Bounds along a uniform stretch of BeLiHe⁷⁺ (line)

Two electrons move in the continuum around fixed nuclei: Be, Li and He lie on a line in that order, with spacing R. In atomic units Ĥ = h₁ + h₂ + 1/r₁₂ + 22/R, with h = −∇²/2 − 4/r_Be − 3/r_Li − 2/r_He, and the last term of Ĥ is the Coulomb energy among the centres. The point group is C∞v, of whose rotations about the z axis only multiples of 45° are used to sort the states. Enclose the lowest singlet and triplet at R = 0.5, 0.8 and 1.5, and the two-electron levels between those sizes.

Bounds are rounded outwards (lower ones down, upper ones up), with a²L rounded down and the tangents' coefficients up. Gaps come from the printed numbers.

Certified lower bounds on the lowest few levels of h are:

R | 1σ | 2σ | 3σ | 1π
0.5 | −17.239 | −11.640 | −6.768 | −7.543
0.8 | −13.564 | −10.604 | −6.746 | −6.349
1.5 | −10.730 | −8.492 | −5.432 | −4.738

The electrons' repulsion is positive, so filling those levels gives a lower bound, called bare. Bazley's bound restores part of the repulsion, by the Cauchy–Schwarz inequality 1/r₁₂ ≥ (Q r₁₂ Q)⁻¹ on a set Q of orbital pairs. Correlated Gaussians give the upper bound. If that lies below Bazley's bound ρ on the next level of the same symmetry (or a later one, if several are treated together), their residual, weighted by the inverse kinetic energy, gives a third lower bound (Temple and Lehmann). The lowest singlet has no node and so is totally symmetric, while for other spins the lower bounds are taken over every symmetry and Gaussians are tried in the likeliest. The leading configurations' weights are uncertified. These first tables omit the Coulomb energy among the centres, and give in brackets the gap to the upper bound as a share of the trial function's mean electron repulsion W.

R | lowest singlet found | W | bare | Bazley | ρ | best enclosure
0.5 | ¹Σ⁺ (1σ)² 99% | 2.247 | −34.478 | −32.276 (7.1%) | −26.821 | [−32.1160282, −32.1159626] (0.0029%)
0.8 | ¹Σ⁺ (1σ)² 96% | 1.787 | −27.128 | −25.290 (6.6%) | −22.36 | [−25.172125, −25.172010] (0.0064%)
1.5 | ¹Σ⁺ (1σ)² 87%, 1σ 2σ 11% | 1.881 | −21.460 | −19.416 (13%) | −18.443 | [−19.173782, −19.173593] (0.010%)

R | lowest triplet found | W | bare | Bazley | ρ | best enclosure
0.5 | ³Σ⁺ 1σ 2σ over 99% | 1.359 | −28.879 | −27.518 (2.2%) | −22.937 | [−27.487756, −27.487633] (0.0091%)
0.8 | ³Σ⁺ 1σ 2σ over 99% | 1.079 | −24.168 | −23.081 (2.2%) | −19.471 | [−23.057866, −23.057750] (0.011%)
1.5 | ³Σ⁺ 1σ 2σ over 99% | 0.676 | −19.222 | −18.543 (7.3%) | −15.743 | [−18.4939921, −18.4939531] (0.0058%)

R | triplet − singlet with Bazley's bounds | with the best
0.5 | [4.5979626, 4.788367] | [4.6282066, 4.6283952]
0.8 | [2.091010, 2.232250] | [2.114144, 2.114375]
1.5 | [0.630593, 0.9220469] | [0.6796009, 0.6798289]

Scaling lengths by R turns R²Ĥ into a kinetic energy plus R times a fixed potential, so for the total energy R²E is concave. At each size a, adding the centres' unrounded energy gives totals L ≤ E ≤ U. Chords of a²L bound R²E from below, and the trial function, of kinetic energy T, gives the tangent a²T + a(U − T)R from above. U is raised by 0.0001, which covers the rounding of T for R ≥ a/2.

a | singlet [L, U] | T | a²L | tangent | halfway to the next size
0.5 | [11.8839, 11.8842] | 15.5212 | 2.9709 | 3.8803 − 1.8185R | E(0.65) ∈ [5.2, 6.4]
0.8 | [2.3278, 2.3281] | 12.4564 | 1.4897 | 7.9721 − 8.1026R | E(1.15) ∈ [−3.3, −1.0]
1.5 | [−4.5072, −4.5068] | 12.8002 | −10.1412 | 28.8005 − 25.9605R | —

a | triplet [L, U] | T | a²L | tangent | halfway to the next size
0.5 | [16.5122, 16.5125] | 17.5240 | 4.1280 | 4.3810 − 0.5057R | E(0.65) ∈ [8.2, 9.6]
0.8 | [4.4421, 4.4424] | 14.4354 | 2.8429 | 9.2387 − 7.9944R | E(1.15) ∈ [−2.2, 0.1]
1.5 | [−3.8274, −3.8271] | 12.6502 | −8.6117 | 28.4630 − 24.7159R | —